Weighted clusters for the spin-1 bilinear-biquadratic model on a modulated body-centred cubic lattice, J = (−0.5, −1, −0.8), b = 1.5

Spins 1 sit on an infinite body-centred cubic lattice with a periodic pattern of couplings. Its 3D cell has two sites (A, B), and A(1,0,0) is A shifted by (1,0,0) cells. Each cell's eight bonds form three symmetry classes:
class 1, J₁ = −0.5: A–A(1,0,0), A–A(0,1,0) (making sheets)
class 2, J₂ = −1: A–B, A–B(0,0,−1), A–B(1,1,0), A–B(1,1,−1) (making sheets)
class 3, J₃ = −0.8: B–B(1,0,0), B–B(0,1,0) (making sheets)
H = Σ J [Sᵢ·Sⱼ + b (Sᵢ·Sⱼ)²] counts each bond once, with b = 1.5 and ħ = 1. Bound the ground-state energy per site, e.

Bounds are rounded outwards (lower ones down, upper ones up), and a tiny safety margin can shift even round values. Unless stated otherwise, gaps and percentages come from the printed numbers.

Let c₁, c₂, c₃ be the means of ⟨S·S⟩ over each class and q₁, q₂, q₃ those of ⟨(S·S)²⟩ over each class. Then e = −0.5 c₁ − 2c₂ − 0.8 c₃ − 0.75 q₁ − 3q₂ − 1.2 q₃. One bond has S·S = −2, −1, 1 at total spin 0, 1, 2, with levels −2, −0.25, −1.25 in class 1; −4, −0.5, −2.5 in class 2; −3.2, −0.4, −2 in class 3. Term by term, e ≥ −2 − 2 × 4 − 3.2 = −13.2000.

Any state bounds e from above. These repeat a unit along the given cell vectors, perhaps with commuting or disjoint gates on top, so that interval arithmetic can evaluate them on the infinite lattice.
optimized unit | repeated by | e ≤
two unentangled spins | (1,0,0) (0,1,0) (0,0,1) | −9.9 + 10⁻⁶
two 10-site clusters | (2,−1,0) (1,2,1) (1,2,−1) | −9.9435
two 10-site clusters joined by six 3-site gates | (2,−1,0) (1,2,1) (1,2,−1) | −9.9630

For Anderson's cluster bound, spread one cell's total couplings, −1 for c₁, −4 for c₂, −1.6 for c₃, −1.5 for q₁, −6 for q₂ and −2.4 for q₃, over the matching terms in a cluster, to make an operator W. Averaged over its symmetry copies, ⟨W⟩ = 2e in the ground state, so e ≥ λ/2 for its lowest eigenvalue λ. The weights can be tuned, and other terms added with weights that cancel over equivalent places, since neither changes that average. These are five of 38 clusters tried with tuned weights, each the best trade-off of bound and simplicity in its size range, except IV, picked as a weaker contrast:
I, a square with one of its 22 neighbours: A, B, B(1,0,0), A(1,0,0), A(0,−1,0)
II, a square with two of its 20 neighbours: A, B, B(1,0,0), B(1,1,0), A(1,0,0), A(0,−1,0)
III, a square with four of its 20 neighbours: A, B, B(1,0,0), B(1,1,0), A(0,0,1), B(0,1,0), A(1,0,0), A(0,−1,0)
IV, a class-1 bond with six of its 14 neighbours: A, A(1,0,0), A(0,−1,0), A(1,1,0), B(1,0,0), B(1,1,0), B(1,0,−1), B(1,1,−1)
V, a square with six of its 20 neighbours: A, B, B(1,0,0), B(1,1,0), A(0,0,1), B(0,1,0), A(1,0,0), A(0,−1,0), A(1,0,1), A(0,−1,1)

The table has certified lower bounds on e, with the number of free weights in brackets. The gap is from a row's best bound to the best trial state's energy, relative to 3.3630, that state's depth below the infinite-temperature energy −6.6.
cluster | sites | bonds by class | equal weights | tuned weights | added pair terms | added four-site terms | gap | seconds
I | 5 | 2+3+1 | −10.7120 | −10.6830 (6) | −10.6727 (8) | −10.6727 (9) | 21% | 0.1
II | 6 | 2+4+2 | −10.6495 | −10.6474 (2) | −10.6154 (4) | none free | 19% | 0.2
III | 8 | 2+6+4 | −10.5130 | −10.4539 (6) | −10.4537 (14) | −10.4537 (29) | 15% | 2
IV | 8 | 3+8+2 | −10.5288 | −10.5214 (4) | none free | −10.5214 (7) | 17% | 0.5
V | 10 | 4+8+4 | −10.3677 | −10.3339 (4) | −10.3185 (10) | not run | 11% | 13
On V, tuned weights close 8.4% of the gap from −10.3677 and added pair terms 3.8%.

Number the sites of V from 1 to 10. Each row's terms share its weight evenly.
for | terms | equal weight | mean in a ground state of that W | tuned weight
c₁ | 1–7, 1–8, 5–9, 5–10 | −1 | −0.325 | −1
c₂ | 1–2, 1–4, 2–5, 4–5 | −2 | −0.373 | −2.1
c₂ | 3–7, 3–8, 3–9, 3–10 | −2 | −0.352 | −1.9
c₃ | 2–3, 3–4 | −0.8 | −0.168 | −1.7
c₃ | 2–6, 4–6 | −0.8 | −0.449 | 0.1
q₁ | 1–7, 1–8, 5–9, 5–10 | −1.5 | 2.302 | −1.5
q₂ | 1–2, 1–4, 2–5, 4–5 | −3 | 2.350 | −2.7
q₂ | 3–7, 3–8, 3–9, 3–10 | −3 | 2.344 | −3.3
q₃ | 2–3, 3–4 | −1.2 | 2.120 | −2.4
q₃ | 2–6, 4–6 | −1.2 | 2.435 | 0
Equal weights let q₃ be 2.120 on 2–3 but 2.435 on the equivalent 2–6. Tuning gives these two terms the weights −1.2 and 0, and both means become 2.244 in a mixture of the tuned W's lowest states. For total Sᶻ = 0, 1, 2, 3, 4, W's lowest levels are −20.6682, −20.6570, −20.6393, −20.2856, −20.2480, and no other sector goes below the least of them. With these rounded weights, interval Cholesky factorization proves W ≥ −20.6683, so e ≥ −10.3342. The table's −10.3339 comes from a separate certificate, with the weights tuned to seven decimals.

That optimum still tells apart operators that the lattice makes equivalent. Added terms equalize the sets (a) and (b) in turn, each the best of up to four tried, using four of the six further free weights.
set | added terms | mean just before its turn | weight
(a) | (S·S)² on 1–3, 3–5 | 2.074 | −1.53
(a) | (S·S)² on 1–6, 5–6 | 2.175 | −1.08
(a) | (S·S)² on 2–8, 2–10, 4–7, 4–9 | 2.168 | 2.61
(b) | S·S on 1–3, 3–5 | −0.134 | −1.27
(b) | S·S on 1–6, 5–6 | −0.134 | −1.16
(b) | S·S on 2–8, 2–10, 4–7, 4–9 | −0.130 | 2.43
The ten earlier weights are now −1, −1.65, −2.35, −1.77, 0.17, −1.5, −2.04, −3.96, −2.53, 0.13. With this rounding, W ≥ −20.6459, so e ≥ −10.3230, a gain of 0.0112. With unrounded weights, the two steps bring 72% and 28% of the gain. The table's −10.3185 comes from a separate certificate, with all ten free weights tuned to seven decimals.

The best lower bound is the table's entry for V with added pair terms, whose certificate isn't printed. So −10.3185 ≤ e ≤ −9.9630, which is 0.0630 to 0.4185 below the unentangled state's −9.9. Diagonalizing 12 sites with periods (2,0,−1) (1,2,0) (1,0,1) gives an uncertified −10.2296.
uncertified mean | optimum of cluster V | best trial state | difference × coefficient in e
c₁ | −0.3546 | −0.0196 | −0.1675
c₂ | −0.2724 | −0.1085 | −0.3278
c₃ | −0.2804 | −0.0263 | −0.2033
q₁ | 2.3486 | 2.0053 | 0.2575
q₂ | 2.2599 | 2.0977 | 0.4866
q₃ | 2.2697 | 2.0115 | 0.3098
The last column adds up to 0.3553, which differs from cluster V's gap of 0.3555 owing to rounding.

Retuning cluster III, without added terms, at other values of b gives these bounds, beside some of its uncertified means:
b | e ≥ | q₁ | q₂ | q₃
0 | −3.3001 | 1.00 | 1.00 | 1.00
0.5 | −4.9501 | 1.00 | 1.00 | 1.00
1 | −6.6001 | 1.79 | 1.79 | 1.79
2 | −14.4182 | 2.25 | 2.53 | 2.27
2.5 | −18.4470 | 2.25 | 2.58 | 2.26
3.5 | −26.6090 | 2.25 | 2.64 | 2.26
Used as a trial state at another b, the original ground state has energy e + (−0.5 q₁ − 2q₂ − 0.8 q₃)(b − 1.5), which can't be below that row's bound. Since e ≤ −9.9630, b = 3.5 gives 0.5 q₁ + 2q₂ + 0.8 q₃ ≤ (−26.6090 + 9.9630)/(−2) ≤ 8.323 and b = 1 gives 0.5 q₁ + 2q₂ + 0.8 q₃ ≥ (−6.6001 + 9.9630)/0.5 ≥ 6.725.